Levels of the one-dimensional well (2 + x)e^(−x²), from integrals of the potential

On the whole line, H = −d²/dx² − g v(x), with v = (2 + x)e^(−x²). Write its levels as −κ², with κ₁ > κ₂ > …. Bound κ₁ for g = 0.2, 0.6, 1.4, 2.5, 5 and 12, using only integrals of v and its derivatives. Relative errors are in brackets.

Bounds are rounded outwards (lower ones down, upper ones up). Percentages come from the printed numbers.

The Faddeev–Zakharov trace identities say that Σκ = I₁ + m₀, Σκ³ = I₃ − 3m₂, Σκ⁵ = I₅ + 5m₄ and Σκ⁷ = I₇ − 7m₆. The I are the Korteweg–de Vries integrals below, and mₙ = −∫₀^∞ kⁿ ln|t(k)| dk/π, where t is the transmission amplitude. Since |t| ≤ 1, the mₙ are moments of a positive measure, and dropping them gives bounds that alternate in direction.

Here v′ = (1 − 4x − 2x²)e^(−x²) and v″ = (−4 − 6x + 8x² + 4x³)e^(−x²). Over the whole line, and enclosed in interval arithmetic,
∫v = 2√π ≈ 3.5449077
∫v² = 17√2 √π/8 ≈ 5.326585
∫v³ = 3√3 √π ≈ 9.209940
∫v⁴ = 1219√π/128 ≈ 16.87985
∫v′² = 19√2 √π/8 ≈ 5.953242
∫vv′² = 20√3 √π/9 ≈ 6.822178
∫v″² = 63√2 √π/8 ≈ 19.73970

I₁ = (1/4)∫gv ≈ 0.8862269g
I₃ = (3/16)∫g²v² ≈ 0.9987347g²
I₅ = (5/32)∫(g³v³ − g²v′²/2) ≈ 1.439053g³ − 0.4650970g²
I₇ = (35/256)∫(g⁴v⁴ − 2g³vv′² + g²v″²/5) ≈ 2.307792g⁴ − 1.865439g³ + 0.5397574g²

For g ≤ 1.4 there is exactly one level: I₁ > 0 requires one, a wall at x = 0.25 removes at most one, and a validated node count finds none on either side of it. So κ₁ lies above I₁ and I₅^(1/5) (if I₅ > 0), and below I₃^(1/3) and I₇^(1/7). Cauchy–Schwarz does better: m₂² ≤ m₀m₄ raises the lower bound, and m₄² ≤ m₂m₆ lowers the upper one. Errors are measured from the middle of the node count's interval.
- g = 0.2: the four integrals are about 0.177245, 0.0399494, −0.00709146 and 0.0103593. So κ₁ is above 0.177 (39%), and below 0.342 (18%) and 0.521 (79%). Cauchy–Schwarz leaves 0.231 (20%) to 0.316 (8.8%), and node counting gives 0.2903 < κ₁ < 0.2904.
- g = 0.6: the four integrals are about 0.531736, 0.359544, 0.143401 and 0.0904677. So κ₁ is above 0.531 (23%) and 0.678 (2.0%), and below 0.712 (2.9%) and 0.710 (2.6%). Cauchy–Schwarz leaves 0.6835 (1.2%) to 0.6950 (0.42%), and node counting gives 0.69209 < κ₁ < 0.69210.
- g = 1.4: the four integrals are about 1.24072, 1.95752, 3.03717 and 4.80477. So κ₁ is above 1.2407 (0.73%) and 1.2488 (0.086%), and below 1.2510 (0.090%) and 1.2514 (0.12%). Cauchy–Schwarz leaves 1.24917 (0.057%) to 1.249969 (0.0072%), and node counting gives 1.249879 < κ₁ < 1.249880.

With any number of levels, κ₁³ ≤ I₃, κ₁⁷ ≤ I₇ and κ₁² ≥ I₅/I₃. If κ₁³ has to exceed I₃/2, then κ₁⁵ + (I₃ − κ₁³)^(5/3) ≥ I₅ is stronger.
- g = 2.5: the four integrals are about 2.21557, 6.24209, 19.5783 and 64.3741. So κ₁ is below 1.842 (1.6%) and 1.81296 (0.029%), and above 1.771 (2.3%) and 1.8101 (0.13%). As I₁ exceeds the best upper bound, there are at least two levels. Node counting gives 1.812433 < κ₁ < 1.812434, and numerically κ ≈ 1.812 and 0.6080, whose cubes make up 99% of I₃.
- g = 5: the four integrals are about 4.43113, 24.9684, 168.254 and 1222.68. So κ₁ is below 2.93 (6.5%) and 2.7609 (0.32%), and above 2.59 (5.9%) and 2.7508 (0.047%). As I₁ exceeds the best upper bound, there are at least two levels. Node counting gives 2.75210 < κ₁ < 2.75211, and numerically κ ≈ 2.752, 1.599 and 0.1713, whose cubes make up 99.9% of I₃.
- g = 12: the four integrals are about 10.6347, 143.818, 2419.71 and 44708.6. So κ₁ is below 5.24 (16%) and 4.617 (2.0%), and above 4.10 (9.5%). As I₁ exceeds twice the best upper bound, there are at least three levels. Node counting gives 4.5282 < κ₁ < 4.5283, and numerically κ ≈ 4.528, 3.415, 2.195 and 0.7536, whose cubes make up 99.9% of I₃.